Seven particles with a Gaussian well: the lowest level of each permutation symmetry

Seven particles of equal mass move in the three-dimensional continuum at zero total momentum, with H = Σpᵢ²/2m + Σv(rᵢⱼ) over 21 pairs and v(r) = −4 exp(−r²). Units are ħ = m = 1. Functions of their positions are sorted by Young diagrams, from the symmetric [7] to the antisymmetric [1,1,1,1,1,1,1]. Bound the bottom E of the spectrum for each diagram. Which orderings follow?

Bounds and ranges are rounded outwards (lower ends down, upper ends up). Gaps come from the printed numbers.

Pairs. At zero total momentum H is the sum over pairs of ap² + v with a = 2/7 (Hall–Post), so an even pair is above that operator's lowest even level, and an odd pair above its lowest odd one (0 if there is none). These are at least −1.365 and −0.124. On average, even pairs outnumber odd ones by the diagram's content, Σ(column − row).
Stars. H is also half the sum, over each choice of a central particle, of the others moving independently around it in ap² + v with a = 1/6 (Lévy-Leblond). They must fill its levels as if each column of the diagram were one kind of fermion. Let Fₙ be the sum of the lowest n states; labels such as 1p count the levels within a partial wave. A column of length n then contributes [(7 − n)Fₙ + nFₙ₋₁]/2. The lowest states are at or above −1.879 (1s), −0.727 (1p ×3), −0.131 (2s) and 0 (the continuum).
diagram | content | even, odd pairs | pairs: E ≥
[7] | 21 | 21, 0 | −28.67
[6,1] | 14 | 17.5, 3.5 | −24.33
[5,2] | 9 | 15, 6 | −21.22
[5,1,1] | 7 | 14, 7 | −19.98
[4,3] | 6 | 13.5, 7.5 | −19.36
[4,2,1] | 3 | 12, 9 | −17.50
[4,1,1,1] | 0 | 10.5, 10.5 | −15.64
[3,3,1] | 1 | 11, 10 | −16.26
[3,2,2] | −1 | 10, 11 | −15.02
[3,2,1,1] | −3 | 9, 12 | −13.78
[3,1,1,1,1] | −7 | 7, 14 | −11.30
[2,2,2,1] | −6 | 7.5, 13.5 | −11.92
[2,2,1,1,1] | −9 | 6, 15 | −10.05
[2,1,1,1,1,1] | −14 | 3.5, 17.5 | −6.95
[1,1,1,1,1,1,1] | −21 | 0, 21 | −2.61
Stars beat pairs for none of these; for [1,1,1,1,1,1,1] they give 3.5 F₆ ≥ −14.67.

Upper bounds come from one determinant for each column, a product that has exactly that symmetry because the columns fill nested sets of oscillator orbitals, the lowest being exp(−r²/2s), filled in the order x, y, z, xx, xy, xz, yy, …. With Q quanta, their internal kinetic energy is (Q + 9)/2s, and their potential energy is a sum of Talmi integrals Iₖ, the means of v in the densities r²ᵏ exp(−r²/2s). As v is concave in r², any tangent α + λr² lies above it, and that solvable problem bounds E from the same side (envelope theory). The gap to the best lower bound is relative to the size of the lower bound. Where no s binds, separated particles give 0.
diagram | Q | ⟨V⟩ | s | E ≤ | envelope: E ≤ | gap
[7] | 0 | 21I₀ | 0.206 | −28.21 | −23.97 | 1.6%
[6,1] | 1 | (35/2)I₀ + (7/2)I₁ | 0.219 | −23.40 | −18.32 | 3.8%
[5,2] | 2 | (59/4)I₀ + (11/2)I₁ + (3/4)I₂ | 0.234 | −18.87 | −12.90 | 11%
[5,1,1] | 2 | 14I₀ + 7I₁ | 0.233 | −18.70 | −12.90 | 6.4%
[4,3] | 3 | (51/4)I₀ + 6I₁ + (9/4)I₂ | 0.253 | −14.64 | −7.74 | 24%
[4,2,1] | 3 | (23/2)I₀ + (17/2)I₁ + I₂ | 0.251 | −14.34 | −7.74 | 18%
[4,1,1,1] | 3 | (21/2)I₀ + (21/2)I₁ | 0.249 | −14.10 | −7.74 | 9.8%
[3,3,1] | 4 | (39/4)I₀ + (17/2)I₁ + (11/4)I₂ | 0.273 | −10.31 | −2.86 | 37%
[3,2,2] | 4 | 9I₀ + 10I₁ + 2I₂ | 0.271 | −10.11 | −2.86 | 33%
[3,2,1,1] | 4 | (33/4)I₀ + (23/2)I₁ + (5/4)I₂ | 0.269 | −9.92 | −2.86 | 28%
[3,1,1,1,1] | 5 | (27/4)I₀ + (109/8)I₁ − 2I₂ + (21/8)I₃ | 0.299 | −6.56 | – | 42%
[2,2,2,1] | 5 | 6I₀ + (25/2)I₁ + (5/2)I₂ | 0.294 | −5.89 | – | 51%
[2,2,1,1,1] | 6 | (81/16)I₀ + (231/16)I₁ − (33/16)I₂ + (57/16)I₃ | 0.336 | −3.06 | – | 70%
[2,1,1,1,1,1] | 7 | (25/8)I₀ + (67/4)I₁ − (35/8)I₂ + (11/2)I₃ | – | 0 | – | –
[1,1,1,1,1,1,1] | 9 | (157/8)I₁ − (31/4)I₂ + (73/8)I₃ | – | 0 | – | –

What follows. The bounds order 76 of the 105 pairs of diagrams, through chains of these steps: [7] is below [6,1]; [6,1] is below [5,2], [5,1,1] and [4,3]; [5,2] and [5,1,1] are below [4,2,1], [4,1,1,1], [3,3,1] and [3,2,2]; [4,3], [4,2,1] and [4,1,1,1] are below [3,2,1,1], [3,1,1,1,1], [2,2,2,1] and [2,2,1,1,1]; [3,3,1] and [3,2,2] are below [2,2,1,1,1] and [2,1,1,1,1,1]; [3,2,1,1] is below [2,1,1,1,1,1] and [1,1,1,1,1,1,1]; and more. The step from [7] to [6,1] costs between 3.8 and 5.3.